Rabi model with a Kerr term: bounds on ⟨a†a⟩

A doublet (σz = ±1, σ₊ = σ₋† = |↑⟩⟨↓|) couples to an untruncated oscillator a. In units of a's quantum,
H = a†a + 0.5σz + 0.25a†²a² + 0.2(a + a†)(σ₊ + σ₋).
Enclose ⟨a†a⟩ in the lowest of the states that H connects to |0,↓⟩ (no quanta).

Bounds are rounded outwards (lower ones down, upper ones up), and pivots are rounded down. Widths come from the printed numbers.

aσ₊ annihilates |0,↓⟩, and a†σ₊ and a†σ₋ alternately generate |0,↓⟩, |1,↑⟩, |2,↓⟩, |3,↑⟩, |4,↓⟩, …. In this chain d(n) = ⟨n|H|n⟩ and β(n) = ⟨n−1|H|n⟩², counting sites from 0.
|2j,↓⟩: d(2j) = 2j − 0.5 + 0.25(2j)(2j−1) = j² + 1.5j − 0.5, β(2j) = 0.04(2j).
|2j+1,↑⟩: d(2j+1) = (2j+1) + 0.5 + 0.25(2j+1)(2j) = j² + 2.5j + 1.5, β(2j+1) = 0.04(2j+1).
Thus d = −0.5, 1.5, 2, 5, 6.5, 10.5, 13, 18, … and β = 0, 0.04, 0.08, 0.12, 0.16, 0.2, 0.24, 0.28, ….

The lowest state is a trial state for H + εa†a, whose lowest level therefore obeys E(ε) ≤ E(0) + ε⟨a†a⟩. So E(0) is needed from above, and E(±ε) from below. The state ψ = (100, −10, 1) has Σψ² = 10101 and Σdψ² = −5000 + 150 + 2 = −4848, and the links subtract 2(1000√0.04 + 10√0.08) ≥ 405.6, so ⟨H⟩ ≤ (−4848 − 405.6)/10101 ≤ −0.5201. Its own value of a†a, (100 + 2)/10101 ≈ 0.0101, is no bound.

For ε = 0.05, d(2j) = j² + 1.6j − 0.5 and d(2j+1) = j² + 2.6j + 1.55. For any weight q > 0, a link can lower the energy by at most qψ(n)² + (β/q)ψ(n−1)², by a completed square. So H ≥ diag R, with R(n) = d(n) − q(n) − β(n+1)/q(n+1) and q(0) = 0. The weights q(2j) = 2j and q(2j+1) = 2j+1 give
R(2j) = j² + 1.6j − 0.5 − 2j − 0.04 = j² − 0.4j − 0.54,
R(2j+1) = j² + 2.6j + 1.55 − (2j+1) − 0.04 = j² + 0.6j + 0.51.
Beyond site 3, R(n) ≥ R(4) = 2.66 ≥ x = −0.5198, so there the pivots of H − x, eliminated inwards by p(n) = d(n) − x − β(n+1)/p(n+1), are at least q(n). From q(4) = 4, rounding down:
p(3): 5.6698 − 0.16/4 → 5.6298
p(2): 2.6198 − 0.12/5.6298 → 2.5984
p(1): 2.0698 − 0.08/2.5984 → 2.039
p(0): 0.0198 − 0.04/2.039 → 0.0001
All are positive, so E(0.05) ≥ −0.5198.

For ε = −0.05, d(2j) = j² + 1.4j − 0.5 and d(2j+1) = j² + 2.4j + 1.45. The same q gives R(2j) = j² − 0.6j − 0.54 and R(2j+1) = j² + 0.4j + 0.41. Beyond site 3, R(n) ≥ R(4) = 2.26 ≥ x = −0.5208, and from q(4) = 4:
p(3): 5.3708 − 0.16/4 → 5.3308
p(2): 2.4208 − 0.12/5.3308 → 2.3982
p(1): 1.9708 − 0.08/2.3982 → 1.9374
p(0): 0.0208 − 0.04/1.9374 → 0.0001
So E(−0.05) ≥ −0.5208.

Hence ⟨a†a⟩ ≥ (−0.5198 + 0.5201)/0.05 = 0.006 and ⟨a†a⟩ ≤ (−0.5201 + 0.5208)/0.05 = 0.014. With more digits in the energies, and ⟨a†a⟩ ≈ 0.0103 as the scale:
last site kept | ε | lower | upper | width/⟨a†a⟩
1 | ±0.1 | 0.0056 | 0.0146 | 0.87
1 | ±0.01 | −0.030 | 0.050 | 7.8
1 | ±0.001 | −0.39 | 0.41 | 78
3 | ±0.1 | 0.0097 | 0.0109 | 0.12
3 | ±0.01 | 0.01022 | 0.01034 | 0.012
3 | ±0.001 | 0.010249 | 0.010302 | 0.0051
5 | ±0.1 | 0.0097 | 0.0109 | 0.12
5 | ±0.01 | 0.01022 | 0.01034 | 0.012
5 | ±0.001 | 0.010270 | 0.010282 | 0.0012

The curvature −E″(0) ≈ 0.011 adds about 0.011|ε| to the width at small ε, while errors in the energies are divided by |ε|. From the row with last site 5 and ε = ±0.001, 0.010270 ≤ ⟨a†a⟩ ≤ 0.010282.